A wire network of five cells at flux 1/10 per square

· 1 · ·
2 3 4 4
5 · · ·

Equal digits mark the unit squares of one cell, and thin wires follow the cells' outlines. With f = 1/10 flux quanta per square, bound the lowest eigenvalue λ of (−i d/ds − a)², where a is the vector potential along a wire and junctions are Kirchhoff. In a superconductor, λ sets the Little–Parks shift of Tc.

Bounds are rounded outwards (lower ones down, upper ones up). Percentages come from the printed bounds.

From the picture's lower left corner, the junctions are at A(1, 2), B(2, 2), C(0, 1), D(1, 1), E(2, 1). A ring of length P whose flux is δ from an integer costs at least (2πδ/P)². Share out each wire's kinetic energy among rings:

cells enclosed | wires | P | flux | level | share | share×level ≥
1 | AB AB′ | 4 | 1/10 | π²/400 | 1/2 | 0.0123
2 | AC AD CD | 4 | 1/10 | π²/400 | 1/6 | 0.0041
4 | BE BE′ | 6 | 1/5 | π²/225 | 1/3 | 0.0146
5 | CD CD′ | 4 | 1/10 | π²/400 | 1/2 | 0.0123
1, 3 | AB′ AD BE DE | 6 | 1/5 | π²/225 | 1/3 | 0.0146
2, 5 | AC AD CD′ | 6 | 1/5 | π²/225 | 1/3 | 0.0146
3, 4 | AB AD BE′ DE | 8 | 3/10 | 9π²/1600 | 1/6 | 0.0092
2, 3, 4 | AB AC BE′ CD DE | 10 | 2/5 | 4π²/625 | 1/3 | 0.0210
1, 2, 3, 5 | AB′ AC BE CD′ DE | 10 | 2/5 | 4π²/625 | 1/6 | 0.0105

No wire's shares may exceed 1 in all, and each wire collects share×level from every ring through it. The phase θ is for later.

wire | cells beside it | ℓ | θ = 2πf∫x dy | share used | cost per probability
AB | 1, 3 | 1 | 0 | 1 | 0.0123 + 0.0092 + 0.0210 = 0.0425
AB′ | 1 | 3 | −π/5 | 1 | 0.0123 + 0.0146 + 0.0105 = 0.0374
AC | 2 | 2 | 0 | 1 | 0.0041 + 0.0146 + 0.0210 + 0.0105 = 0.0502
AD | 2, 3 | 1 | −π/5 | 1 | 0.0041 + 0.0146 + 0.0146 + 0.0092 = 0.0425
BE | 3, 4 | 1 | −2π/5 | 5/6 | 0.0146 + 0.0146 + 0.0105 = 0.0397
BE′ | 4 | 5 | −4π/5 | 5/6 | 0.0146 + 0.0092 + 0.0210 = 0.0448
CD | 2, 5 | 1 | 0 | 1 | 0.0041 + 0.0123 + 0.0210 = 0.0374
CD′ | 5 | 3 | π/5 | 1 | 0.0123 + 0.0146 + 0.0105 = 0.0374
DE | 3 | 1 | 0 | 1 | 0.0146 + 0.0092 + 0.0210 + 0.0105 = 0.0553

The cheapest wire bounds the whole, so λ ≥ 0.0374, set by AB′, CD and CD′. From above, London's trial state has constant modulus. If its phase winds (0, 0, 0, 0, 0) times around the cells, its loop currents 2πj obey Kirchhoff's equations, with lengths as resistances and winding − flux as the source:

4j₁ − j₃ = −1/10
4j₂ − j₃ − j₅ = −1/10
−j₁ − j₂ + 4j₃ − j₄ = −1/10
−j₃ + 6j₄ = −1/5
−j₂ + 4j₅ = −1/10

Thus j ≈ (−0.0394472, −0.0487437, −0.0577889, −0.0429648, −0.0371859), and Σj×(right side) ≈ 0.0269095. Times 4π², over the total length 18, this gives λ ≤ 0.05902. The windings (0, 0, 0, 1, 0) give the next-lowest value, 0.2545.

Solving on each wire gives an exact count. The levels below k² number Σ⌊kℓ/π⌋ plus the negative pivots of the Hermitian matrix with diagonal Σ cot kℓ and off-diagonals −Σexp(iθ)/sin kℓ.

Here every kℓ is below π, so only the pivots count.

k | pivots, A to E | count
0.2422 | 11.1, 6.92, 6.50, 5.00, 0.0015 | 0
0.2423 | 11.1, 6.91, 6.49, 5.00, −0.0022 | 1

The count gives 0.058660 ≤ λ ≤ 0.058710. The rings reach 64% of that upper bound, and London's exceeds it by 0.53%.

The three methods at this and other fields:

flux f | rings' bound, best shares | λ | London's bound | windings
1/16 | 0.0151 | 0.0230 to 0.0231 | 0.0231 | (0, 0, 0, 0, 0)
1/10 | 0.0387 | 0.058660 to 0.058710 | 0.0591 | (0, 0, 0, 0, 0)
1/8 | 0.0601 | 0.0912 to 0.0913 | 0.0923 | (0, 0, 0, 0, 0)
3/16 | 0.106 | 0.197 to 0.198 | 0.208 | (0, 0, 0, 0, 0)
1/4 | 0.158 | 0.247 to 0.248 | 0.282 | (0, 0, 0, 1, 0)
3/8 | 0.0920 | 0.207 to 0.208 | 0.396 | (0, 1, 0, 1, 0)
1/2 | 0.112 | 0.171 to 0.172 | 0.407 | (0, 0, 1, 1, 1)